The scattering length of the Gaussian shell of radius 4 in the s wave, bounded by its Born series

In the continuum in three dimensions, H = −∇² + g v(r) (ħ = 1, mass ½), with v(r) = e^(−(r − 4)²). At zero energy and ℓ = 0 the radial function R approaches 1 − a/r. How tightly do N Born terms confine a at g = −0.123 and g = 0.25, and what changes with ℓ = 1?

Bounds are rounded outwards (lower ones down, upper ones up), as is the limit on the eigenvalues x, but coefficients in formulas go to the nearest. Percentages, except shares of μ, come from the printed numbers.

In the Born series a = m₀g − m₁g² + m₂g³ − …, each order inserts v and the zero-energy Green function 1/max(r, s) once more. Piecewise Taylor polynomials enclose these nested integrals in 0.3 s:

m₀ = ∫ r² v dr ≈ 29.24549
m₁ ≈ 187.6054, m₂ ≈ 1211.065, m₃ ≈ 7819.887, m₄ ≈ 50493.85

These are moments of a positive measure μ on the eigenvalues x of the Birman–Schwinger kernel K = √v (−∇²)⁻¹ √v, and a = ∫ g dμ/(1 + gx). Here Tr K ≈ 7.0898, which exceeds each x, so 0 < x < 1/0.141. For g > −0.141, Jensen's inequality for dμ shows that 29.2455g/(1 + 6.41485g) is below a for repulsion and above it for attraction. For x dμ it gives a ≤ 29.2455g − 187.605g²/(1 + 6.45539g). For (1 − 0.141x)dμ, whose mean is (m₁ − 0.141m₂)/(m₀ − 0.141m₁) ≈ 6.03095, it gives a ≥ 18.6661g/(1 + 6.03095g) + 10.5794g/(1 + 1000g/141). With m₀m₂ − m₁² ≈ 222.41, m₀m₃ − m₁m₂ ≈ 1494.0 and m₁m₃ − m₂² ≈ 373.63, the two-point Gauss rule sharpens the first formula to (29.2455g + 8.84426g²)/(1 + 6.71726g + 1.67991g²). Decimals are shown rounded, while these formulas, the Born sums and the bounds use unrounded ones. The tables use such rules for N moments, fixing nodes at the ends of the range as needed (Radau, Lobatto), and gaps are relative to a as found by direct integration.

At g = −0.123 the sector has no bound state, since 0.123 < 0.141:
N | Born sum | lower | upper | gap
1 | −3.597 | −28.2 | −3.5 | 142%
2 | −6.435 | −25.9 | −17.05 | 51%
3 | −8.689 | −19.1 | −17.376 | 9.9%
4 | −10.48 | −17.460 | −17.387212 | 0.42%
5 | −11.90 | −17.38766 | −17.38726940 | 0.0022%
Direct integration (uncertified) gives −17.38726996, so the four-term sum misses by 40% and the Gauss rule by 0.00033%.

At g = 0.25 the series diverges, its radius being below m₀/m₁ ≈ 0.1559:
N | Born sum | lower | upper | gap
1 | 7.311 | 2.63 | 7.32 | 166%
2 | −4.414 | 2.808 | 3.09 | 10%
3 | 14.51 | 2.8146 | 2.8256 | 0.39%
4 | −16.04 | 2.8244475 | 2.82511 | 0.023%
Direct integration (uncertified) gives 2.8244573, so the upper bound has 99% of the slack at N = 4.

With ℓ = 1, R approaches r − a/r²:
m₀ = ∫ r⁴ v dr/3 ≈ 180.0518
m₁ ≈ 310.7895, m₂ ≈ 563.4385, m₃ ≈ 1026.686
Now Tr K ≈ 2.3633, so 0 < x < 1/0.42. For g > −0.42, 133.426g/(1 + 1.49728g) + 46.6262g/(1 + 50g/21) ≤ a ≤ 180.052g − 310.790g²/(1 + 1.81293g). At g = −0.123 that is −28.227 ≤ a ≤ −28.1976, around the integrated −28.199722, a gap of 0.10% instead of 9.9%. The Gauss rule (180.052g + 50.4208g²)/(1 + 2.00615g + 0.333521g²) gives a ≤ −28.199710. Numerically, the largest x is 1/0.5484 instead of 1/0.1549, and its share of μ 94% instead of 99%.